Stability against breakup of d π⁺ π⁻ π⁻

Four point charges move in continuous three-dimensional space, with H = Σ pᵢ²/2mᵢ + Σᵢ<ⱼ qᵢqⱼ/rᵢⱼ and ħ = 1. Particles 1 to 4 are d, π⁺, π⁻, π⁻, with charges +1, +1, −1, −1 and masses 17.75, 1.321, 1.321, 1.321 in muon masses, so that energies are in muonic hartree. Only Coulomb forces act, and nothing decays. E is the bottom of the spectrum, at zero total momentum, with identical particles symmetric in space. Labels such as 13 name groups of particles. Is there a bound state, and by how much?

All bounds are rounded outwards (lower ones down, upper ones up), with T and the required −V rounded up. Percentages come from the printed numbers and, except the first trial function's, are rounded down.

By the HVZ theorem the continuum starts at the lowest breakup into two fragments. A trial energy proves binding only against lower bounds on those. A fragment with no attraction counts as 0, and a pair with attraction −g/r and ν = 1/mᵢ + 1/mⱼ has −g²/(2ν). Triples are bounded below by a verified local energy (Barta) or by their pairs. Upper bounds come from Gaussians or from their own breakups. Rounded outwards:
13 (d π⁻), 14: g = 1, ν = 1/17.75 + 1/1.321, energy [−0.61475, −0.61474]
23 (π⁺ π⁻), 24: g = 1, ν = 1/1.321 + 1/1.321, energy −0.33025
123 (d π⁺ π⁻), 124: [−0.61561, −0.61474], not shown to be below its pair 13
134 (d π⁻ π⁻): [−0.64962, −0.64640], at least 5.1% below its pair 13
234 (π⁺ π⁻ π⁻): [−0.34790, −0.34610], at least 4.7% below its pair 23

The breakups, up to symmetry, are:
fragments | their charges | energy
13 + 24 | 0, 0 | [−0.94500, −0.94499]
134 + 2 | −1, +1 | [−0.64962, −0.64640]
123 + 4 | +1, −1 | [−0.61561, −0.61474]
234 + 1 | −1, +1 | [−0.34790, −0.34610]
12 + 34 | +2, −2 | 0
The lowest is 13 + 24.

A first trial function is exp(−Σ aᵢⱼrᵢⱼ²), with a₁₃ = a₁₄ = 0.19, a₂₃ = a₂₄ = 0.051 and the rest zero. Its kinetic energy is (3/2)Σaν ≈ (3/2)(2 × 0.19 × 0.8133 + 2 × 0.051 × 1.514) ≈ 0.695. Each ⟨1/r⟩ is √(8/(πΩ)), where Ω is the pair's resistance in a network of conductances aᵢⱼ: Ω₁₂ = 12.44, Ω₁₃ = Ω₁₄ = 4.706, Ω₂₃ = Ω₂₄ = 11.88, Ω₃₄ = 8.299. The potential energy is 0.4524 − 2 × 0.7356 − 2 × 0.4630 + 0.5539 ≈ −1.391. The total, about −0.696, is 26% short of −0.94500.

Sums of such Gaussians, symmetrized and with every aᵢⱼ locally optimized as a random search adds terms, under a growing cap on their widths, give in ball arithmetic the upper bounds U. Margins are relative, and rounded down.
Gaussians | U | margin below −0.94500 | seconds
1 | −0.815 | −13.8% | 0.03
3 | −0.930 | −1.59% | 0.1
8 | −0.971 | 2.75% | 0.3
20 | −0.98565 | 4.30% | 1
60 | −0.98848 | 4.60% | 2.6
200 | −0.98872 | 4.62% | 13

U first passes −0.94500 with eight Gaussians. The system is bound, by at least 0.0437. A separate splitting of H into triples gives E ≥ −1.1314, so the binding energy is at most 0.187.

In the last trial state (⟨1/r⟩ is rounded so as to raise the energy, and ⟨r⟩ is uncertified):
pairs | qᵢqⱼ | ⟨1/r⟩ | ⟨r⟩ | ⟨r⟩ of the pair alone
12 | +1 | 0.43275 | 2.96 | –
13, 14 | −1 | 0.89000 | 1.91 | 1.22
23, 24 | −1 | 0.54182 | 2.72 | 2.27
34 | +1 | 0.45347 | 2.93 | –
Its potential energy is thus V ≤ −1.9774, and its kinetic energy is found to be T ≤ 0.87322/m₁ + 0.23520/m₂ + 0.50297/m₃ + 0.50297/m₄. For other masses the same state, best dilated, gives E ≤ −V²/(4T). That proves binding if it's below each breakup whose fragments don't have opposite charges, since a 1/r tail binds any that do. For example:
change | T | E ≤ | those breakups ≥ | verdict
m₁ × 0.8 | 1.0011 | −0.9764 | −0.9346 (13 + 24) | bound
m₁ × 1.25 | 0.97891 | −0.9985 | −0.9537 (13 + 24) | bound
m₂ × 0.8 | 1.0333 | −0.9460 | −0.9084 (13 + 24) | bound
m₂ × 1.25 | 0.95314 | −1.0255 | −0.9817 (13 + 24) | bound
m₃ × 0.8 | 1.0840 | −0.9017 | −0.9084 (14 + 23) | undecided
m₃ × 1.25 | 0.91260 | −1.0711 | −1.0857 (13 + 24) | undecided
m₃ and m₄ × 0.8 | 1.1792 | −0.8289 | −0.7923 (13 + 24) | bound
m₃ and m₄ × 1.25 | 0.83645 | −1.1686 | −1.1224 (13 + 24) | bound
At the original masses it's enough that −V ≥ 1.9333 > √(4 × 0.98875 × 0.94500). The repulsions add up to at most 0.8863 and can only raise thresholds, so they could all be 4.9% stronger.

Suppose that only one level of the trial state's symmetry lay below ρ = −0.94500, which isn't proved. With the state's variance of 0.0202 and ρ − U ≥ 0.0437, Temple's inequality would give E ≥ −0.9887256 − 0.0202/0.0437 ≥ −1.451, no better than −1.1314. A further calculation, which weights the residual by the inverse kinetic energy (Lehmann and Goerisch), would give −0.989178. Without the hypothesis, this shows only that some level lies between that value and ρ.